A correlation in the three-state Potts ferromagnet in a field on the hexagonal diamond lattice

The infinite hexagonal diamond lattice has sites A, B, C and D in each cell (x,y,z). The bonds are A–B, A–B(−1,0,0), A–B(0,−1,0), A–D(0,0,−1), B–C, C–D, C–D(1,0,0), C–D(0,1,0) and their translates, where a bare letter means cell 0. Each site has a colour a, b or c. δᵢⱼ is 1 for equal colours, uᵢ is 1 for colour a, and both are otherwise 0. The Boltzmann weight has a factor (3/2)^δᵢⱼ for each bond and (1/2)^uᵢ for each site. Bound ⟨δᵢⱼ⟩ on sites C and D(0,1,0), averaged over the lattice's symmetries, in any periodic Gibbs state.

Bounds are rounded outwards (lower ones down, upper ones up), and the gaps between them come from the printed numbers.

Averaging over lattice symmetries and exchanging b and c keeps a state Gibbs. In a Gibbs state any finite set of free sites has Boltzmann probabilities given its boundary (the Dobrushin–Lanford–Ruelle equations), but the boundary's distribution is unknown. So any quantity's average lies between its least and greatest conditional mean, and terms that average to zero by symmetry may be added to it first. The tables give these conditional means, with one boundary state for each distinct row of means, and in each ⟨X⟩ is the wanted average.

Let site 0 = A be free, with the boundary 1 = B, 2 = B(−1,0,0), 3 = B(0,−1,0), 4 = D(0,0,−1). Take X = (δ₀₁ + δ₀₂ + δ₀₃)/3, Y = u₀ and V = (u₁ + u₂ + u₃ + u₄)/4. By symmetry ⟨Y⟩ = ⟨V⟩.
boundary | odds a:b:c | X | Y | V | X − (2/3)(Y − V) | X − (2/5)(Y − V)
aaaa | 81:32:32 | 81/145 | 81/145 | 1 | 0.853 | 0.735
aaab | 27:24:16 | 27/67 | 27/67 | 3/4 | 0.634 | 0.542
aaba | 27:24:16 | 26/67 | 27/67 | 3/4 | 0.619 | 0.527
aabb | 9:18:8 | 12/35 | 9/35 | 1/2 | 0.505 | 0.440
aabc | 3:4:4 | 10/33 | 3/11 | 1/2 | 0.455 | 0.394
abba | 9:18:8 | 3/7 | 9/35 | 1/2 | 0.590 | 0.526
abbb | 6:27:8 | 20/41 | 6/41 | 1/4 | 0.557 | 0.529
abbc | 1:3:2 | 7/18 | 1/6 | 1/4 | 0.444 | 0.422
abca | 3:4:4 | 1/3 | 3/11 | 1/2 | 0.485 | 0.424
abcb | 1:3:2 | 1/3 | 1/6 | 1/4 | 0.389 | 0.367
bbba | 6:27:8 | 27/41 | 6/41 | 1/4 | 0.728 | 0.700
bbbb | 8:81:16 | 27/35 | 8/105 | 0 | 0.721 | 389/525
bbbc | 4:27:12 | 27/43 | 4/43 | 0 | 0.566 | 0.591
bbca | 1:3:2 | 4/9 | 1/6 | 1/4 | 0.500 | 0.478
bbcb | 4:27:12 | 22/43 | 4/43 | 0 | 0.450 | 0.474
bbcc | 2:9:9 | 9/20 | 1/10 | 0 | 23/60 | 0.410
X − (2/3)(Y − V) is least at bbcc, so ⟨X⟩ ≥ 23/60. X − (2/5)(Y − V) is greatest at bbbb, so ⟨X⟩ ≤ 389/525.

Let sites 0 = B(−1,0,0) and 1 = A be free, with the boundary 2 = A(−1,0,0), 3 = A(−1,1,0), 4 = C(−1,0,0), 5 = B, 6 = B(0,−1,0), 7 = D(0,0,−1). Take X = δ₀₁, Y = (u₀ + u₁)/2 and V = (u₂ + u₃ + u₄ + u₅ + u₆ + u₇)/6. By symmetry ⟨Y⟩ = ⟨V⟩.
boundary | X | Y | V | X − (1/41)(Y − V) | X − (2/7)(Y − V)
aaaaaa | 0.454 | 0.477 | 1 | 0.467 | 0.603
aaaaab | 0.424 | 0.391 | 5/6 | 0.435 | 0.550
aaaabb | 0.398 | 0.317 | 2/3 | 0.407 | 0.498
aaaabc | 91/227 | 221/681 | 2/3 | 0.409 | 0.499
aaabbb | 0.380 | 0.265 | 1/2 | 0.386 | 0.447
aaabbc | 0.383 | 0.274 | 1/2 | 0.389 | 0.448
aabaab | 289/657 | 67/219 | 2/3 | 0.449 | 0.543
aabaac | 0.419 | 0.308 | 2/3 | 0.428 | 0.521
aababb | 167/365 | 86/365 | 1/2 | 0.464 | 0.533
aababc | 49/113 | 83/339 | 1/2 | 0.440 | 0.507
aabacc | 0.41023 | 6/25 | 1/2 | 0.417 | 0.485
aabbbb | 0.4736 | 0.1873 | 1/3 | 0.477 | 0.515
aabbbc | 9/20 | 0.197 | 1/3 | 0.453 | 0.489
aabbcc | 243/574 | 0.199 | 1/3 | 0.427 | 0.462
aabccc | 2/5 | 0.193 | 1/3 | 0.403 | 0.440
abbabb | 53/103 | 35/206 | 1/3 | 0.519 | 0.561
abbabc | 29/63 | 34/189 | 1/3 | 0.464 | 0.504
abbacc | 243/593 | 105/593 | 1/3 | 0.414 | 0.454
abbbbb | 0.561 | 0.126 | 1/6 | 0.562 | 0.573
abbbbc | 333/655 | 89/655 | 1/6 | 0.509 | 0.517
abbbcc | 9/20 | 89/640 | 1/6 | 0.451 | 0.458
abbccc | 2/5 | 0.134 | 1/6 | 0.401 | 0.409
abcabc | 27/59 | 11/59 | 1/3 | 0.461 | 0.500
abcbbb | 111/232 | 63/464 | 1/6 | 0.479 | 0.487
abcbbc | 48/101 | 29/202 | 1/6 | 0.476 | 0.482
bbbbbb | 0.6302 | 0.0852 | 0 | 0.628 | 0.6059
bbbbbc | 69/125 | 0.095 | 0 | 0.550 | 0.525
bbbbcc | 363/784 | 11/112 | 0 | 0.461 | 0.435
bbbccc | 672/1745 | 164/1745 | 0 | 668/1745 | 0.358
bbcbbc | 121/233 | 24/233 | 0 | 0.517 | 0.490
bbcbcc | 56/115 | 12/115 | 0 | 0.484 | 0.457
X − (1/41)(Y − V) is least at bbbccc, so ⟨X⟩ ≥ 668/1745. X − (2/7)(Y − V) is greatest at bbbbbb, so ⟨X⟩ ≤ 0.6059.

Using every such identity gives a linear program for the boundary states' probabilities. Each row below adds one set of free sites, which replaces any that it contains. Gaps are relative to |⟨δᵢⱼ⟩ − 1/3|, the distance from random states, which is 0.152 at the Monte Carlo estimate ⟨δᵢⱼ⟩ ≈ 0.485.
region added | unknowns | ⟨δᵢⱼ⟩ ≥ | ⟨δᵢⱼ⟩ ≤ | gap | time
each single site | 16 | 0.399 | 0.741 | 225% | 0.01 s
B(−1,0,0), A | 116 | 0.454 | 0.547 | 61% | 0.02 s
D(0,0,−1), A | 168 | 0.454 | 0.547 | 61% | 0.03 s

In row 3, the range is [0.380, 0.631] from one region and its own symmetries alone, [0.383, 0.606] with identities between single sites and [0.453, 0.547] with those between pairs. The largest shifts, in total variation, that each neighbour alone can cause in a site's distribution sum to as much as 4×153/860 ≈ 0.712, so Dobrushin's criterion proves the Gibbs state unique. With the weight (3/2)^(δᵢⱼ) changed to w^(δᵢⱼ), row 3 gives [0.394, 0.403] at w = 8/7, [0.415, 0.441] at w = 5/4, [0.505, 0.769] at w = 2 and [0.554, 0.952] at w = 3.